Casimir inequalities for a spin-½ Heisenberg strip with three sites, one triangle and two squares per cell

Each cell n ∈ ℤ has spins aₙ, bₙ and cₙ of length ½ (ħ = 1), and

H = Σₙ [aₙ·bₙ + aₙ·aₙ₊₁ + aₙ·bₙ₊₁ + bₙ·cₙ + bₙ·cₙ₊₁ + cₙ·aₙ₊₁].

Bound the ground-state energy per cell, e, in exact rationals by adding angular momenta.

Bounds and percentage ranges are rounded outwards (lower ends down, upper ends up), but a fraction's decimal after ≈ is rounded to the nearest. The gap and percentages come from the printed bounds.

Averaged over n, let x = ⟨aₙ·bₙ⟩, y = ⟨aₙ·aₙ₊₁⟩, z = ⟨aₙ·bₙ₊₁⟩, u = ⟨bₙ·cₙ⟩, v = ⟨bₙ·cₙ₊₁⟩ and w = ⟨cₙ·aₙ₊₁⟩, so that e = x + y + z + u + v + w. A block here is two groups of spins, with one coupling inside each and one between them. The pairs in a group of total length A add up to [A(A + 1) − Σs(s + 1)]/2, and groups of lengths A ≥ B have a scalar product in [−B(A + 1), AB]. A block's lowest level is a linear inequality on the means, and a linear program combines these.

Single bonds give x ≥ −3/4, y ≥ −3/4, z ≥ −3/4, u ≥ −3/4, v ≥ −3/4 and w ≥ −3/4, so e ≥ −3/4 − 3/4 − 3/4 − 3/4 − 3/4 − 3/4 = −9/2 = −4.5.

Blocks of three spins:
- (a₁ + a₂ + b₂)² ≥ 3/4 (spin ½ or more) puts its three pairs' sum at or above (3/4 − 3×3/4)/2, so x + y + z ≥ −3/4 (the last optimum had −9/4).
- b₁·(c₁ + c₂) ≥ −½×(1 + 1), so u + v ≥ −1 (was −3/2).
- c₁·(b₁ + a₂) ≥ −½×(1 + 1), so u + w ≥ −1 (was −3/2).
- c₂·(b₁ + a₃) ≥ −½×(1 + 1), so v + w ≥ −1 (was −3/2).
Then e = (x + y + z) + (1/2)(u + v) + (1/2)(u + w) + (1/2)(v + w) ≥ −3/4 − 1/2 − 1/2 − 1/2 = −9/4 = −2.25. An optimal point is x = −1/2, y = −1/2, z = 1/4, u = −1/2, v = −1/2, w = −1/2.

Blocks of four spins:
- c₂·(b₁ + b₂ + a₃) ≥ −½×(3/2 + 1), so u + v + w ≥ −5/4 (was −3/2).
Then e = (x + y + z) + (u + v + w) ≥ −3/4 − 5/4 = −2. An optimal point is x = −1/2, y = 0, z = −1/4, u = −1/2, v = −1/4, w = −1/2. Such blocks of five or six gain nothing in x, y, z, u, v and w alone.

Bring in the uncoupled p = ⟨bₙ·aₙ₊₁⟩, q = ⟨bₙ·bₙ₊₁⟩ and r = ⟨bₙ·aₙ₊₂⟩, which must cancel in the end:
- With a₂ + b₂ + a₃ of length ½ or 3/2, −3 b₁·(a₂ + b₂ + a₃) + a₂·b₂ + a₂·a₃ + b₂·a₃ is at least −3/4 − 3/4 = −3/2 or −9/4 + 3/4 = −3/2, so x + y − 2p − 3q − 3r ≥ −3/2.
- With a₂ + b₂ of length 0 or 1, −2 b₁·(a₂ + b₂) + a₂·b₂ is at least 0 − 3/4 = −3/4 or −1 + 1/4 = −3/4, so x − 2p − 2q ≥ −3/4.
- With a₂ + a₃ of length 0 or 1, −2 b₁·(a₂ + a₃) + a₂·a₃ is at least 0 − 3/4 = −3/4 or −1 + 1/4 = −3/4, so y − 2p − 2r ≥ −3/4.
- b₂·(a₁ + c₂ + c₃) ≥ −½×(3/2 + 1), so z + u + v ≥ −5/4.
- a₂·(c₁ + b₃) ≥ −½×(1 + 1), so z + w ≥ −1.
- With b₁ + b₂ + a₃ of length ½ or 3/2, 3 c₂·(b₁ + b₂ + a₃) + b₁·b₂ + b₁·a₃ + b₂·a₃ is at least −9/4 − 3/4 = −3 or −15/4 + 3/4 = −3, so 3u + 3v + 3w + p + q + r ≥ −3.
Then e = (15/17)(x + y + z) + (4/51)(x + y − 2p − 3q − 3r) + (2/51)(x − 2p − 2q) + (2/51)(y − 2p − 2r) + (1/17)(z + u + v) + (1/17)(z + w) + (16/51)(3u + 3v + 3w + p + q + r) ≥ −45/68 − 2/17 − 1/34 − 1/34 − 5/68 − 1/17 − 16/17 = −65/34 ≈ −1.9118. An optimal point is x = −1/4, y = 3/68, z = −37/68, u = −1/4, v = −31/68, w = −31/68, p = 11/68, q = 3/34, r = 4/17.

All two-group blocks of up to six among nine consecutive spins (ordered a₁, b₁, c₁, a₂, …), with 24 unknowns, give e ≥ −1.8381 from 19 inequalities, a separate certificate that is not printed. The uncoupled p, q and r were picked with hindsight, by trying subsets of the means in this program's certificate.

From above, take products of blocks in which two groups at full length are coupled to their least total spin. The projection theorem gives the moments, and a bond between blocks has their product. Periods of 1, 2 and 3 cells were searched.
- Single spins, repeated every two cells: point a₁, b₁, b₂ up and c₁, a₂, c₂ down. Then x = (1/4 − 1/4)/2 = 0, y = −1/4, z = (1/4 − 1/4)/2 = 0, u = −1/4, v = −1/4 and w = (1/4 − 1/4)/2 = 0, so e ≤ −3/4 = −0.75.
- Pairs, repeated every two cells: couple a₁ with b₁ to a singlet, so that ⟨a₁·b₁⟩ = −3/4; likewise c₁ with a₂; likewise b₂ with c₂. Then x = (−3/4 + 0)/2 = −3/8, y = 0, z = 0, u = (0 − 3/4)/2 = −3/8, v = 0 and w = (−3/4 + 0)/2 = −3/8, so e ≤ −9/8 = −1.125.
- Up to four spins, repeated every two cells: couple a₁ + c₁ (spin 1) with b₁ + a₂ (spin 1) to a singlet, so that, for example, ⟨a₁·b₁⟩ = −1/2; couple b₂ with c₂ to a singlet, so that ⟨b₂·c₂⟩ = −3/4. Then x = (−1/2 + 0)/2 = −1/4, y = (−1/2 + 0)/2 = −1/4, z = 0, u = (−1/2 − 3/4)/2 = −5/8, v = 0 and w = (−1/2 + 0)/2 = −1/4, so e ≤ −11/8 = −1.375.

Numerically, locally translation-invariant density matrices on 11 spins certify e ≥ −1.644 (1 s for the best cluster tried), and a matrix-product state of bond dimension 32 certifies e ≤ −1.587 (2 s). The gap between the rational bounds −1.8381 (from all two-group blocks) and −11/8 is 0.463, about 29% of |e| ≈ 1.587. By the numerical bounds, the rational lower bound's own error is 41 to 55% of that gap.

The matrix-product state has x = −0.2160, y = −0.1028, z = −0.2463, u = −0.3503, v = −0.2871, w = −0.3853, p = 0.1126, q = 0.0794 and r = 0.0998 (uncertified). Its excess over −65/34 is the sum of each inequality's slack times its multiplier:

inequality | slack | multiplier | product
x + y + z ≥ −3/4 | 0.1849 | 15/17 | 0.1631
x + y − 2p − 3q − 3r ≥ −3/2 | 0.4184 | 4/51 | 0.0328
x − 2p − 2q ≥ −3/4 | 0.1500 | 2/51 | 0.0059
y − 2p − 2r ≥ −3/4 | 0.2224 | 2/51 | 0.0087
z + u + v ≥ −5/4 | 0.3663 | 1/17 | 0.0215
z + w ≥ −1 | 0.3684 | 1/17 | 0.0217
3u + 3v + 3w + p + q + r ≥ −3 | 0.2237 | 16/51 | 0.0702

These products, from the rounded means, add up to 0.3239.

With coupling J on the w bonds, e = x + y + z + u + v + Jw. Leaving out the uncoupled pairs, the inequalities above give:

J | optimal x, y, z, u, v, w | e ≥
0 to 1 | −1/4, −1/4, −1/4, −3/4, −1/4, −1/4 | −7/4 − (1/4)J
1 to 4 | −1/4, −1/4, −1/4, −1/4, −1/4, −3/4 | −5/4 − (3/4)J